The best order of 5 unequal ions in a quartic well

5 classical particles move on the x axis: 4 of kind A (charge q = 1, trap energy 0.25x⁴) and 1 of kind B (charge q = 9, trap energy 2.25x⁴). A pair at distance r adds qq′/r. Find the order in the ground state, and enclose its energy E₀.

Bounds, including the cost of other orders, are rounded outwards (lower ones down, upper ones up), and the closest rival's energy down and its slack up. Percentages come from the printed bounds.

In a fixed order each pair energy is convex in x′ − x, so it lies above its tangent at trial positions, a constant force qq′/r². The particles then decouple. With G the net force on one from the others, minimizing qx⁴/4 − Gx gives E ≥ E_trial − Σ [qx⁴/4 − Gx + ¾(G⁴/q)^(1/3)] for that whole order. Take AAAAB at −1.87, −1.37, −0.88, −0.34, 1.03. For each later particle, a row gives the distance, the pair energy and the force on that particle.
A₁ | 0.5, 2, 4 | 0.99, 1.0101, 1.02 | 1.53, 0.65359, 0.427 | 2.9, 3.10345, 1.07
A₂ | 0.49, 2.04082, 4.165 | 1.03, 0.97087, 0.943 | 2.4, 3.75, 1.563
A₃ | 0.54, 1.85185, 3.429 | 1.91, 4.71204, 2.467
A₄ | 1.37, 6.56934, 4.795
particle | G | qx³ | slack
A₁ | −6.517 | −6.539 | 2.4×10⁻⁵
A₂ | −2.671 | −2.571 | 0.00087
A₃ | −0.711 | −0.681 | 0.00019
A₄ | 0.004 | −0.039 | 0.0052
B₅ | 9.895 | 9.835 | 6.4×10⁻⁵
The rows' pair energies sum to 6.76714 + 6.76169 + 6.56389 + 6.56934, and the trap adds 6.62343. The minimum for AAAAB is therefore in [33.2791, 33.2855].

trial for AAAAB | lower | upper | gap/E₀
equal spacing 0.7 from −2.1, matched to the equilibrium | −4 | 40 | 132%
equilibrium rounded to 0.1 | 32.54 | 33.35 | 2.4%
equilibrium rounded to 0.01 | 33.2791 | 33.2855 | 0.019%
equilibrium rounded to 0.001 | 33.28512 | 33.28525 | 0.00039%

The closest rival, AAABA, taken at −1.83, −1.3, −0.76, 0.64, 1.86, has the unbalanced forces 0.146, −0.164, 0.004, 0.052, −0.069, so it can't go below its energy less its slack, 34.701 − 0.005 = 34.696. Certifying all 3 orders (up to reflection) at their equilibria, in interval arithmetic, took under 0.01 s.
rank | order | spacings | E, at least
1 | AAAAB | 0.50, 0.49, 0.54, 1.37 | 33.28523
2 | AAABA | 0.52, 0.54, 1.40, 1.22 | 34.70
3 | AABAA | 0.54, 1.30, 1.30, 0.54 | 35.78
The first equilibrium's energy is at most 33.28524. So 33.28523 ≤ E₀ ≤ 33.28524, and the ground state is AAAAB. Any inequivalent order costs at least 1.4 more, about 4.2% of E₀.